The order of the levels of a one-electron model of Ba

In the continuum in three dimensions, H = −½∇² + V(r) in atomic units, with V(r) = −(1 + 55/(1 + 3.8(e^(1.4r) − 1)))/r. The parameters are round model values. A level's label starts with its number of radial nodes plus ℓ + 1. In what order do the bound levels come, as 56 spin-½ particles fill them, and how short a proof does each step have?

Bounds are rounded outwards (lower ones down, upper ones up), and each staircase's heights away from the curve that it bounds, sometimes with an extra margin. Gaps between levels come from the printed numbers.

At a fixed energy ε, w = √r times the radial function obeys w″ = Qw in the variable ln r, with Q = (ℓ + ½)² + 2r²(V − ε). By Sturm's theorem its zeros count the sector's levels below ε, and raising Q can only remove zeros. So a staircase above Q can prove that one level is below ε, and a staircase below Q that the next is above. The table lists consecutive levels from a validated integration, leaving out the deepest, with the running number of states. It then gives the gap to the next level, between the middles of their intervals and relative to the lower one's binding energy, a separating ε, and the fewest steps found for the two staircases, with at most 60 each and round radii.

level | E between | states | gap | ε | steps
3d | −23.50 and −23.49 | 28 | 74% | −15 | 9 + 11
4s | −6.054 and −6.053 | 30 | 27% | – | none found
4p | −4.390 and −4.389 | 36 | 65% | −2.4 | 19 + 20
4d | −1.534 and −1.533 | 46 | 65% | −1 | 30 + 32
5s | −0.5330 and −0.5329 | 48 | 55% | – | none found
5p | −0.2398 and −0.2397 | 54 | 55% | −0.15 | 33 + 28
6s | −0.1070 and −0.1069 | 56 | 33% | – | none found
6p | −0.07206 and −0.07205 | 62 | 20% | – | none found
5d | −0.05750 and −0.05749 | 72 | 14% | – | none found
7s | −0.04936 and −0.04935 | 74 | – | – | –
In this model the 56 particles close the 6s shell, at least 0.0348 below 6p.

Two of these pairs of staircases are written out below. On a step of height ±k², let a be k times its length in ln r. Then y = w′/w becomes k(y + k tanh a)/(k + y tanh a) for +k², and k(y − k tan a)/(k + y tan a) for −k². A finite first step starts w at y = k, and the last step adds a zero if it's entered with y < −k. A wall is an infinitely high step, which starts w at zero or ends the count. Each row gives the radius where a step ends, its height (proved in interval arithmetic), a, the new y and the zeros so far. The proof itself uses unrounded a and y.

For 3d < −15, Q = 6.25 − 2r + 30r² − 550r/(19e^(1.4r) − 14), and a staircase above Q must give at least one zero:
r | height | a | y | zeros
0.062 | 6.26 | – | 2.502 | 0
0.1 | 1.17 | 0.5171 | 1.436 | 0
0.135 | −0.65 | 0.2420 | 0.8596 | 0
0.18 | −1.76 | 0.3817 | 0.2596 | 0
0.31 | −2.61 | 0.8782 | −1.414 | 0
0.39 | −1.37 | 0.2687 | −2.601 | 0
0.51 | 1.73 | 0.3528 | −6.537 | 0
0.86 | 17.14 | 2.163 | 4.658 | 1
∞ | wall | – | – | 1

For 4s > −15, Q = 0.25 − 2r + 30r² − 550r/(19e^(1.4r) − 14), and a staircase below Q must give at most three zeros:
r | height | a | y | zeros
0.00125 | 0.11 | – | 0.3317 | 0
0.0036 | −0.15 | 0.4097 | 0.1192 | 0
0.0068 | −0.49 | 0.4452 | −0.1987 | 0
0.011 | −0.92 | 0.4613 | −0.7531 | 0
0.0185 | −1.63 | 0.6637 | −3.252 | 0
0.053 | −4.29 | 2.180 | −0.08713 | 1
0.078 | −5.69 | 0.9217 | −3.395 | 1
0.45 | −8.99 | 5.255 | 0.5493 | 3
0.57 | −6 | 0.5790 | −0.9176 | 3
0.75 | −2.26 | 0.4126 | −2.150 | 3
∞ | 5.38 | – | k ≈ 2.319 | 3

For 4p < −2.4, Q = 2.25 − 2r + 4.8r² − 550r/(19e^(1.4r) − 14), and a staircase above Q must give at least three zeros:
r | height | a | y | zeros
0.0135 | 2.26 | – | 1.503 | 0
0.022 | 0.84 | 0.4476 | 1.118 | 0
0.03 | 0.05 | 0.06935 | 0.8420 | 0
0.038 | −0.64 | 0.1891 | 0.5734 | 0
0.047 | −1.28 | 0.2405 | 0.2632 | 0
0.057 | −1.94 | 0.2687 | −0.1143 | 0
0.069 | −2.61 | 0.3087 | −0.6440 | 0
0.084 | −3.34 | 0.3595 | −1.534 | 0
0.165 | −4.15 | 1.375 | 4.218 | 1
0.22 | −7.08 | 0.7655 | 0.6582 | 1
0.6 | −8.16 | 2.866 | 1.568 | 2
0.72 | −7.1 | 0.4858 | 0.1230 | 2
0.83 | −5.87 | 0.3445 | −0.7328 | 2
0.94 | −4.48 | 0.2634 | −1.438 | 2
1.05 | −2.97 | 0.1907 | −2.111 | 2
1.25 | 0.04 | 0.03487 | −3.328 | 2
1.55 | 5.09 | 0.4853 | −6.889 | 2
2.5 | 25.02 | 2.391 | 5.559 | 3
∞ | wall | – | – | 3

For 4d > −2.4, Q = 6.25 − 2r + 4.8r² − 550r/(19e^(1.4r) − 14), and a staircase below Q must give at most one zero:
r | height | a | y | zeros
0.045 | 2.2 | – | 1.483 | 0
0.062 | 1.07 | 0.3315 | 1.244 | 0
0.076 | 0.26 | 0.1038 | 1.035 | 0
0.091 | −0.5 | 0.1274 | 0.7955 | 0
0.105 | −1.12 | 0.1514 | 0.5688 | 0
0.12 | −1.71 | 0.1746 | 0.3140 | 0
0.135 | −2.23 | 0.1759 | 0.04684 | 0
0.15 | −2.69 | 0.1728 | −0.2382 | 0
0.17 | −3.21 | 0.2242 | −0.6671 | 0
0.195 | −3.74 | 0.2653 | −1.316 | 0
0.235 | −4.38 | 0.3905 | −2.938 | 0
0.55 | −5.22 | 1.943 | 0.6793 | 1
0.64 | −4.59 | 0.3247 | −0.03784 | 1
0.72 | −3.88 | 0.2320 | −0.5055 | 1
0.82 | −3.11 | 0.2294 | −0.9830 | 1
0.93 | −2 | 0.1780 | −1.414 | 1
1.05 | −0.62 | 0.09556 | −1.800 | 1
1.2 | 1.02 | 0.1349 | −2.187 | 1
1.5 | 3.25 | 0.4023 | −2.791 | 1
∞ | 8.2 | – | k ≈ 2.864 | 1